From DQ towards DQG, one inequality at a time: SiBr₂, (8e, 7o)

The model geometry is C2v, with these bond lengths in Å: each Si–Br 2.26. Angle: Br1–Si–Br2 102°. H is the Coulomb Hamiltonian of 8 electrons in the 7 natural orbitals of a ¹A₁ CASSCF/def2-SVP solution, with 38 inner orbitals (16 a₁, 4 a₂, 5 b₁, 13 b₂) kept full. This finite model is defined by its integrals in double precision, and its lower bounds say nothing about the continuum.

Orbitals (C2v labels; main atomic weights; outer means beyond the valence shells):
1 (a₂): nonbonding π; Br 4p 99%
2 (b₁): π(Si–Br); Br 4p 87%, Si 3p 12%
3 (b₂): σ(Si–Br); Br 4p 75%, Si 3p 23%
4 (a₁): on Si; Si 3s 66%, Si 3p 28%
5 (b₁): Si 3pπ
6 (b₂): σ*(Si–Br); Si 3p 67%, Br 4p 18%, non-valence 12%
7 (a₁): partly outer

The determinant Φ with occupations |2222000⟩ lies at −5433.1021 hartree. E is H's lowest singlet eigenvalue, in millihartree (mEh) from there, and −E will be called the correlation energy. Starting from the DQ lower bound, how much does each short violated inequality of type G buy?

Energy bounds are rounded outwards (lower ones down, upper ones up). The gaps and percentages that follow come from the printed numbers.

⟨H⟩ is linear in the one- and two-electron density matrices (the moments), so its minimum under conditions that every state obeys is a lower bound, here certified in interval arithmetic. The minimizing moments are called the optimum. With annihilators a, occupations n = a†a and their total N, ⟨B†B⟩ ≥ 0 for any linear combination B of monomials aa (D), a†a† (Q) or a†a (G). The moments are spin-invariant, and obey the sum rules ⟨X(N − 8)⟩ = ⟨XS_z⟩ = 0 for X = 1 or a†a.

Full CI (136 ¹A₁ functions) gives a state Ψ with the leading weights |2222000⟩ 0.948, |2220200⟩ 0.030, |2220020⟩ 0.011, |2220002⟩ 0.0047, |2211011⟩ 0.0015, |2112110⟩ 0.0013 and occupations 1.999, 1.997, 1.995, 1.905, 0.064, 0.028, 0.013. Ψ proves E ≤ −38.535 and is numerically exact, so a lower bound's gap to that is its own slack. DQ gives E ≥ −87.5, a gap of 127% of the correlation energy, and DQG gives E ≥ −40.129 (4.1%, in 0.09 s). Each step below finds a few monomials that expose a violation in the last optimum, imposes the condition on all their combinations (a small block of its matrix), and minimizes again. Progress is given as a share of the way from DQ to DQG. Moments are uncertified, and those of the DQ optimum include the occupations 1.964, 1.932, 1.956, 1.897, 0.123, 0.088, 0.040.

Step 1. The optimum violates G on orbital 4 [on Si]. For B = a†₄↑a₄↓, B†B = (1−n₄↑)n₄↓ = n₄↓ − n₄↑n₄↓ has the mean 0.001 in Ψ, but −0.024 in that optimum. Then E ≥ −82.8, up by 4.7, and 9.9% of the way.

Step 2. The optimum violates G on orbitals 6 [σ*(Si–Br)] and 7 [partly outer]. Take B₁ = a†₇↑a₆↓ and B₂ = a†₆↑a₇↓.
rounded mean of | Ψ | after step 1
B₁†B₁ = n₆↓(1−n₇↑) = n₆↓ − n₆↓n₇↑ | 0.013 | 0.010
B₂†B₂ = (1−n₆↑)n₇↓ = n₇↓ − n₆↑n₇↓ | 0.006 | −0.005
B₁†B₂ = a†₆↓a₇↑a†₆↑a₇↓ = −a†₆↑a†₆↓a₇↓a₇↑ | −0.008 | −0.023
The last column's −0.005 for B₂ is already impossible, and the cross term makes it worse. For B = B₁ + B₂, ⟨B†B⟩ = 0.010 − 0.005 − 2×0.023 = −0.041, against 0.003 in Ψ. Then E ≥ −80.9, up by 1.9, and 14% of the way.

Step 3. The optimum violates G on orbitals 5 [Si 3pπ] and 7 [partly outer]. For B = a†₅↑a₇↑, B†B = (1−n₅↑)n₇↑ = n₇↑ − n₅↑n₇↑ has the mean 0.006 in Ψ, but −0.010 in that optimum. Then E ≥ −79.5, up by 1.4, and 17% of the way.

Step 4. The optimum violates G on orbitals 2 [π(Si–Br)], 4 [on Si], 5 [Si 3pπ] and 7 [partly outer]. Take B₁ = a†₅↑a₄↑, B₂ = a†₄↓a₅↓ and B₃ = a†₂↑a₇↑.
rounded mean of | Ψ | after step 3
B₁†B₁ = n₄↑(1−n₅↑) = n₄↑ − n₄↑n₅↑ | 0.951 | 0.933
B₂†B₂ = (1−n₄↓)n₅↓ = n₅↓ − n₄↓n₅↓ | 0.030 | 0.056
B₃†B₃ = (1−n₂↑)n₇↑ = n₇↑ − n₂↑n₇↑ | 0.001 | 0.019
B₁†B₂ = a†₄↑a₅↑a†₄↓a₅↓ = a†₄↑a†₄↓a₅↓a₅↑ | −0.168 | −0.168
B₁†B₃ = a†₄↑a₅↑a†₂↑a₇↑ = −a†₂↑a†₄↑a₇↑a₅↑ | −0.019 | −0.142
B₂†B₃ = a†₅↓a₄↓a†₂↑a₇↑ = −a†₂↑a†₅↓a₇↑a₄↓ | 0.003 | −0.006
For B = B₁ + 2B₂ + 3B₃, the last column gives ⟨B†B⟩ = 0.933 + 4×0.056 + 9×0.019 − 4×0.168 − 6×0.142 − 12×0.006 = −0.268, against 0.330 in Ψ. Then E ≥ −76.1, up by 3.4, and 24% of the way.

Step 5. The optimum violates G on orbitals 2 [π(Si–Br)], 3 [σ(Si–Br)], 4 [on Si], 5 [Si 3pπ], 6 [σ*(Si–Br)] and 7 [partly outer]. Take B₁ = a†₆↑a₃↑, B₂ = a†₅↑a₂↑ and B₃ = a†₄↑a₇↑.
rounded mean of | Ψ | after step 4
B₁†B₁ = n₃↑(1−n₆↑) = n₃↑ − n₃↑n₆↑ | 0.986 | 0.969
B₂†B₂ = n₂↑(1−n₅↑) = n₂↑ − n₂↑n₅↑ | 0.968 | 0.936
B₃†B₃ = (1−n₄↑)n₇↑ = n₇↑ − n₄↑n₇↑ | 0.006 | 0.019
B₁†B₂ = a†₃↑a₆↑a†₅↑a₂↑ = −a†₃↑a†₅↑a₆↑a₂↑ | −0.001 | −0.007
B₁†B₃ = a†₃↑a₆↑a†₄↑a₇↑ = a†₃↑a†₄↑a₇↑a₆↑ | −0.017 | −0.147
B₂†B₃ = a†₂↑a₅↑a†₄↑a₇↑ = a†₂↑a†₄↑a₇↑a₅↑ | 0.019 | 0.127
For B = B₁ − B₂ + 5B₃, the last column gives ⟨B†B⟩ = 0.969 + 0.936 + 25×0.019 + 2×0.007 − 10×0.147 − 10×0.127 = −0.346, against 1.746 in Ψ. Then E ≥ −73.0, up by 3.1, and 31% of the way.

Step 6. The optimum violates G on orbitals 3 [σ(Si–Br)], 4 [on Si], 6 [σ*(Si–Br)] and 7 [partly outer]. Take B₁ = a†₇↓a₄↓, B₂ = a†₄↑a₇↑ and B₃ = a†₃↑a₆↑.
rounded mean of | Ψ | after step 5
B₁†B₁ = n₄↓(1−n₇↓) = n₄↓ − n₄↓n₇↓ | 0.952 | 0.943
B₂†B₂ = (1−n₄↑)n₇↑ = n₇↑ − n₄↑n₇↑ | 0.006 | 0.023
B₃†B₃ = (1−n₃↑)n₆↑ = n₆↑ − n₃↑n₆↑ | 0.002 | 0.016
B₁†B₂ = a†₄↓a₇↓a†₄↑a₇↑ = a†₄↑a†₄↓a₇↓a₇↑ | −0.067 | −0.130
B₁†B₃ = a†₄↓a₇↓a†₃↑a₆↑ = a†₃↑a†₄↓a₇↓a₆↑ | −0.021 | −0.112
B₂†B₃ = a†₇↑a₄↑a†₃↑a₆↑ = −a†₃↑a†₇↑a₆↑a₄↑ | 0.003 | −0.006
For B = B₁ + 3B₂ + 3B₃, the last column gives ⟨B†B⟩ = 0.943 + 9×0.023 + 9×0.016 − 6×0.130 − 6×0.112 − 18×0.006 = −0.266, against 0.550 in Ψ. Then E ≥ −71.7, up by 1.3, and 33% of the way.

Step 7. The optimum violates G on orbital 6 [σ*(Si–Br)]. For B = a†₆↑a₆↓, B†B = (1−n₆↑)n₆↓ = n₆↓ − n₆↑n₆↓ has the mean 0.002 in Ψ, but −0.007 in that optimum. Then E ≥ −71.4, up by 0.3, and 34% of the way.

Step 8. The optimum violates G on orbitals 5 [Si 3pπ] and 7 [partly outer]. Take B₁ = a†₅↑a₇↑ and B₂ = a†₅↓a₇↓.
rounded mean of | Ψ | after step 7
B₁†B₁ = (1−n₅↑)n₇↑ = n₇↑ − n₅↑n₇↑ | 0.006 | 0.000
B₂†B₂ = (1−n₅↓)n₇↓ = n₇↓ − n₅↓n₇↓ | 0.006 | 0.000
B₁†B₂ = a†₇↑a₅↑a†₅↓a₇↓ = −a†₅↓a†₇↑a₇↓a₅↑ | 0.000 | −0.008
In the last column B₁ has a mean square of about zero, which by Cauchy–Schwarz leaves no room for such a cross term. For B = B₁ + B₂, ⟨B†B⟩ = 0.000 + 0.000 − 2×0.008 = −0.016, against 0.012 in Ψ. Then E ≥ −71.2, up by 0.2, and 34% of the way.

Step 9. The optimum violates G on orbitals 1 [nonbonding π], 4 [on Si] and 7 [partly outer]. Take B₁ = a†₁↑a₇↑ and B₂ = a†₁↑a₄↑.
rounded mean of | Ψ | after step 8
B₁†B₁ = (1−n₁↑)n₇↑ = n₇↑ − n₁↑n₇↑ | 0.000 | 0.003
B₂†B₂ = (1−n₁↑)n₄↑ = n₄↑ − n₁↑n₄↑ | 0.000 | −0.001
B₁†B₂ = (1 − n₁↑)a†₇↑a₄↑ | 0.000 | 0.007
The last column's −0.001 for B₂ is already impossible, and the cross term makes it worse. For B = B₁ − B₂, ⟨B†B⟩ = 0.003 − 0.001 − 2×0.007 = −0.012, against 0.000 in Ψ. Then E ≥ −71.1, up by 0.1, and 35% of the way.

Step 10. The optimum violates G on orbitals 1 [nonbonding π], 4 [on Si] and 7 [partly outer]. Take B₁ = a†₁↑a₇↓ and B₂ = a†₁↑a₄↓.
rounded mean of | Ψ | after step 9
B₁†B₁ = (1−n₁↑)n₇↓ = n₇↓ − n₁↑n₇↓ | 0.000 | 0.001
B₂†B₂ = (1−n₁↑)n₄↓ = n₄↓ − n₁↑n₄↓ | 0.000 | −0.003
B₁†B₂ = (1 − n₁↑)a†₇↓a₄↓ | 0.000 | 0.010
The last column's −0.003 for B₂ is already impossible, and the cross term makes it worse. For B = B₁ − B₂, ⟨B†B⟩ = 0.001 − 0.003 − 2×0.010 = −0.022, against 0.000 in Ψ. Then E ≥ −71.0, up by 0.1, and 35% of the way.

Some later steps, taken in the same way:
step | type | the block's lowest eigenvalue | E ≥ | of the way | gap over −E
15 | G | −0.0067 | −68.3 | 41% | 77%
20 | G | −0.0039 | −67.5 | 42% | 75%
30 | G | −0.0044 | −64.9 | 48% | 68%
40 | G | −0.0030 | −64.1 | 49% | 66%

At step 10, withdrawing the block of step 1, 2, 3, 4, 5, 6, 7, 8, 9 or 10 would cost 2.5, 0.6, under 0.1, 2.4, 3.0, 1.6, 0.4, 0.3, 0.1 or 0.1 mEh. After step 40, the whole matrix still has an eigenvalue of −0.20 in G.